A one-dimensional mixture of three Bose gases and one Fermi gas with contact repulsion

Spinless particles fill an infinite line, with ħ = 1, total density 1 and pair potentials λc δ(x − x′). We bound the ground-state energy per particle, E, at λ = 0.02, 0.2, 1 and 2.

Species | Density | Mass | c with A | c with B | c with C | c with D
A (boson) | 0.2 | 1 | 4 | 2 | 4 | 0
B (boson) | 0.1 | 1 | 2 | 2 | 2 | 2
C (boson) | 0.6 | 1 | 4 | 2 | 4 | 2
D (fermion) | 0.1 | 1 | 0 | 2 | 2 | –

Bounds on E and e(γ) are rounded outwards (lower ones down, upper ones up). Gaps come from the printed numbers.

A Lieb–Liniger gas of density n, inverse mass μ and coupling g has the energy density μn³e(γ)/2, with γ = g/(μn). Here e rises from γ at weak coupling to π²/3, and is enclosed from its integral equation, at the unrounded γ. The lowest state of any symmetry is bosonic, so this is a lower bound for any set of species that share μ and g. Split H into such pieces, where the μ's of those that hold a species add to at most its 1/mass, and the g's of those that hold a pair to at most its λc. The pieces' energies add to a lower bound. Like fermions never meet, so their coupling counts as ∞.

λ | Piece | n | μ | g | γ | e(γ) ≥ | Energy
0.02 | ABC | 0.9 | 0.53 | 0.04 | 0.0839 | 0.07400 | 0.014296
0.02 | AC | 0.8 | 0.47 | 0.04 | 0.106 | 0.09238 | 0.011115
0.02 | D | 0.1 | 1 | ∞ | ∞ | 3.289 | 0.001645
So E ≥ 0.02705. Unused coupling: BD 0.04, CD 0.04.
0.2 | ABC | 0.9 | 0.53 | 0.4 | 0.839 | 0.5574 | 0.10768
0.2 | AC | 0.8 | 0.465 | 0.4 | 1.08 | 0.6754 | 0.08040
0.2 | D | 0.1 | 1 | ∞ | ∞ | 3.289 | 0.00164
So E ≥ 0.1897. Unused coupling: BD 0.4, CD 0.4.
1 | ABC | 0.9 | 0.56 | 2 | 3.97 | 1.577 | 0.3219
1 | AC | 0.8 | 0.44 | 2 | 5.68 | 1.874 | 0.2111
1 | D | 0.1 | 1 | ∞ | ∞ | 3.289 | 0.0016
So E ≥ 0.534. Unused coupling: BD 2, CD 2.
2 | ABC | 0.9 | 0.61 | 4 | 7.29 | 2.073 | 0.4609
2 | AC | 0.8 | 0.387 | 4 | 12.9 | 2.481 | 0.2458
2 | D | 0.1 | 1 | ∞ | ∞ | 3.289 | 0.0016
So E ≥ 0.708. Unused coupling: BD 4, CD 4.

From above, a group of species shares one Lieb–Liniger wavefunction, with μ averaged over its particles and g over its pairs. Groups that overlap are independent, and add the mean field λc n n′ for each two of their species. Separate domains divide the line; n is then the density inside one, and its energy is weighted by its share.

λ | Group | Domain (share) | n | μ | g | γ | e(γ) ≤ | Energy
0.02 | ABC | 1 (1) | 0.9 | 1 | 29/405 | 0.0796 | 0.07045 | 0.025679
0.02 | D | 1 (1) | 0.1 | 1 | ∞ | ∞ | 3.290 | 0.001645
Mean field adds 0.002800, so E ≤ 0.03013.
0.2 | A | 1 (0.29) | 20/29 | 1 | 0.8 | 1.16 | 0.7151 | 0.03401
0.2 | D | 1 (0.29) | 10/29 | 1 | ∞ | ∞ | 3.290 | 0.01956
0.2 | BC | 2 (0.71) | 70/71 | 1 | 34/49 | 0.704 | 0.4849 | 0.16497
So E ≤ 0.2186.
1 | A | 1 (0.25) | 0.8 | 1 | 4 | 5.00 | 1.769 | 0.1132
1 | D | 1 (0.25) | 0.4 | 1 | ∞ | ∞ | 3.290 | 0.0263
1 | BC | 2 (0.75) | 14/15 | 1 | 170/49 | 3.72 | 1.525 | 0.4650
So E ≤ 0.605.
2 | A | 1 (0.24) | 5/6 | 1 | 8 | 9.60 | 2.282 | 0.1585
2 | D | 1 (0.24) | 5/12 | 1 | ∞ | ∞ | 3.290 | 0.0286
2 | BC | 2 (0.76) | 35/38 | 1 | 340/49 | 7.53 | 2.101 | 0.6238
So E ≤ 0.811.

Method | λ = 0.02 | λ = 0.2 | λ = 1 | λ = 2
E ≥, pieces of one species (0.03 s per λ) | 0.01530 | 0.0943 | 0.230 | 0.285
E ≥, pieces of up to two species (0.08 s) | 0.02423 | 0.1678 | 0.462 | 0.602
E ≥, pieces of up to three species (0.1 s) | 0.02705 | 0.1897 | 0.534 | 0.708
E ≥, pieces of up to four species (0.1 s) | 0.02705 | 0.1897 | 0.534 | 0.708
E ≤, all independent | 0.03091 | 0.2504 | 1.011 | 1.846
E ≤, one group | 1.64494 | 1.6450 | 1.645 | 1.645
E ≤, all apart | 0.05555 | 0.3037 | 0.813 | 1.083
E ≤, best grouping | 0.03013 | 0.2186 | 0.605 | 0.811
best gap/upper bound | 10% | 13% | 12% | 13%